Bound states of a waveguide link with two leads

← A · · B ·
· C D E F G
← H · I J ·

The lettered columns are 1, 2, 2, 2 and 2 wide, and the rows, from the top, 2, 1 and 2 high. Each arrow continues its row or column to infinity. With hard walls, bound the eigenvalues λₙ of −∇² below the continuum.

Bounds are rounded outwards (lower ones down, upper ones up). Gaps and binding energies come from the printed numbers.

The leads are 2 wide, so the continuum's edge is π²/4 = 2.467401. Hersch's method gives each shared border its own number p, and adds p∫ψ² over that border to the energy on one side and −p∫ψ² on the other, which changes nothing in total. Each piece then separates into intervals with these Robin coefficients at their ends (∞ at walls), and λ₁ is at least the lowest piece's level. The table gives each interval's two coefficients and its ground state, with rounded constants and coordinates measured within the piece, and adds up the exact levels, each rounded down.

piece | x ends: ground state | y ends: ground state | level ≥
A | (1.01, ∞): sin(2.03(1−x)) | (−1.64, ∞): sinh(1.64(2−y)) | 4.129 − 2.675 = 1.454
B | (∞, ∞): sin(πx/2) | (−1.04, ∞): sinh(1.00(2−y)) | 2.467 − 1.007 = 1.460
C | (∞, −1.34): sinh(1.05x) | (1.64, 1.64): cos(1.60y − 0.80) | −1.093 + 2.551 = 1.458
D | (1.34, −2.9): cosh(2.90x + 0.50) | (∞, ∞): sin(πy) | −8.411 + 9.869 = 1.458
E | (2.9, −0.54): sinh(0.392x + 0.14) | (−0.4, ∞): sin(1.26(1−y)) | −0.154 + 1.598 = 1.444
F | (0.54, 2.9): sin(0.904(2−x) + 0.30) | (−0.1, 1.04): cos(0.794y + 0.13) | 0.816 + 0.629 = 1.445
G | (−2.9, ∞): sinh(2.90(2−x)) | (∞, ∞): sin(πy) | −8.410 + 9.869 = 1.459
H | (1.01, ∞): sin(2.03(1−x)) | (∞, −1.64): sinh(1.64y) | 4.129 − 2.675 = 1.454
I | (∞, −0.12): sin(0.701x) | (∞, 0.4): sin(0.979y) | 0.490 + 0.959 = 1.449
J | (0.12, ∞): sin(0.855(2−x)) | (∞, 0.1): sin(0.844y) | 0.731 + 0.712 = 1.443

The leads at A and H, with p = −1.01, have π²/4 − 1.01² ≥ 1.447. So λ₁ ≥ 1.443.

Cutting off a lead 1.5 widths down with a Robin wall of coefficient κ leaves a tail that costs at least its threshold minus κ². So λₙ is at least the smaller of that and the cut region's n-th level, which finite elements bound by Lehmann–Goerisch. The same functions, with tails that decay at the rate κ, give upper bounds. Binding is the edge minus the upper bound.

n | κ | lower | upper | binding/edge | gap/binding
1 | 0.9704 | 1.52537 | 1.52539 | 38.2% | 0.0021%

Neumann cuts at the arrows' tails leave level 2 at or above 2.901, so exactly one level lies below the edge. The maps give the trial probabilities in percent (uncertified).

n = 1, with under 1% in the leads:
<1  ·  ·  4  ·
<1 <1  9 20 <1
<1  · 30 37  ·